Thermal magnetization of the spin-½ transverse-field Ising antiferromagnet on the square lattice at T = 6

The infinite square lattice has a site at each integer (x,y). Bonds join sites that differ by (1,0) or (0,1). Each site has Pauli matrices X, Y, Z, and H is the sum of XᵢXⱼ over bonds and −3 Zᵢ over sites. Bound ⟨Z₁⟩, where spin 1 is on the site at (0,0), in any equilibrium state at temperature T = 6 that has all of H's symmetries.

Bounds are rounded outwards (lower ones down, upper ones up), unless marked "about". Gaps come from the printed numbers.

In equilibrium no local operator a can lower the free energy, which gives the energy–entropy balance ⟨a†[H,a]⟩/T ≥ ⟨a†a⟩ ln(⟨a†a⟩/⟨aa†⟩). The right side is convex, and so at least its tangent (1 + t)⟨a†a⟩ − c⟨aa†⟩ whenever c ≥ eᵗ.

Number the nearby sites 2 = (1,0), 3 = (−1,0), 4 = (0,1), 5 = (0,−1), 6 = (2,0), 7 = (1,1), 8 = (1,−1). Then [H, X₁] = −6iY₁ and [H, Z₁] = −2iY₁X₂ − 2iY₁X₃ − 2iY₁X₄ − 2iY₁X₅, and so on. Symmetry, with complex conjugation, reduces the averages needed below to m₁ = ⟨Z₁⟩, m₂ = ⟨X₁X₂⟩, m₃ = ⟨Y₁Y₂⟩, m₄ = ⟨Z₁Z₂⟩, m₅ = ⟨X₂X₃⟩, m₆ = ⟨X₂X₄⟩, m₇ = ⟨Z₁X₂X₃⟩ and m₈ = ⟨Z₁X₂X₄⟩. Each inequality is scaled to whole numbers.

For a lower bound:
a = X₁X₂ + Y₁Y₂ − Z₁Z₂ has ⟨a†a⟩ = 3 + 2m₂ + 2m₃ − 2m₄, ⟨aa†⟩ = 3 + 2m₂ + 2m₃ − 2m₄ and ⟨a†[H,a]⟩ = −24m₂ − 8m₅ − 16m₆, and with t = 0, c = 1 gives −3m₂ − m₅ − 2m₆ ≥ 0.
a = X₂ + iY₂ − X₁ + Z₁X₂ has ⟨a†a⟩ = 4 − 2m₂ − 2m₄, ⟨aa†⟩ = 4 + 4m₁ − 2m₂ + 2m₄ and ⟨a†[H,a]⟩ = −12 + 12m₁ − 4m₂ + 8m₃ + 12m₄, and with t = −1/8, c = 23/26 gives −306 + 864m₁ − 107m₂ + 208m₃ + 861m₄ ≥ 0.
a = Z₂ − iX₁Y₂ + iY₁X₂ − Z₁ has ⟨a†a⟩ = 4 − 4m₂ − 4m₃ − 4m₄, ⟨aa†⟩ = 4 + 4m₂ + 4m₃ − 4m₄ and ⟨a†[H,a]⟩ = 8 − 32m₂ − 8m₃ − 8m₄ + 8m₅ + 16m₆, and with t = 1, c = 11/4 gives 13 + 41m₂ + 53m₃ − 13m₄ + 4m₅ + 8m₆ ≥ 0.
a = X₂ + iY₂ + X₁ + iY₁ has ⟨a†a⟩ = 4 − 4m₁ + 2m₂ + 2m₃, ⟨aa†⟩ = 4 + 4m₁ + 2m₂ + 2m₃ and ⟨a†[H,a]⟩ = −24 + 20m₁ − 28m₂ − 12m₃ + 4m₄ − 4m₇ − 8m₈, and with t = −1, c = 3/8 gives −30 + 58m₁ − 47m₂ − 15m₃ + 8m₄ − 8m₇ − 16m₈ ≥ 0.
Stationarity, ⟨[H, X₁Y₂]⟩ = 0, gives m₁ + 3m₂ − 3m₃ + m₇ + 2m₈ = 0.
Added with weights 1064, 1, 266, 353, 2986, these make −7438 + 24324m₁ − 26m₂ + 53m₃ + 227m₄ + 162m₇ + 324m₈ ≥ 0. As no m exceeds 1 in size, m₁ ≥ 3323/12162, about 0.273.

For an upper bound:
a = X₂ − iY₂ has ⟨a†a⟩ = 2 + 2m₁, ⟨aa†⟩ = 2 − 2m₁ and ⟨a†[H,a]⟩ = 12 + 12m₁ − 8m₂, and with t = 3/2, c = 9/2 gives 9 − 18m₁ − 2m₂ ≥ 0.
As no m exceeds 1 in size, m₁ ≤ 11/18, about 0.611.

Imposing this for every a on k connected sites, at 12 equally spaced t up to ±1.375, with stationarity and positive density matrices on k + 1 sites, is a semidefinite program. Gaps are relative to the last interval's midpoint, 0.437.
k | shapes of k sites | unknown averages | m₁ ≥ | m₁ ≤ | gap | time
1 | 1 | 4 | 0.236 | 0.576 | 78% | 0.08 s
2 | 1 | 20 | 0.370 | 0.486 | 27% | 0.1 s
3 | 2 | 127 | 0.394 | 0.480 | 20% | 2 s

At k = 3, the range is [−0.966, 0.966] without the balance inequalities, [0.394, 0.945] with only the negative t, [0.289, 0.480] with only the positive t, and [0.390, 0.480] with four t up to ±1.125. Leaving out stationarity gives [0.381, 0.482]. At other temperatures, with the t spaced to suit, it is [0.121, 0.127] at T = 24, [0.230, 0.253] at T = 12, [0.550, 0.769] at T = 3 and [0.651, 0.945] at T = 3/2.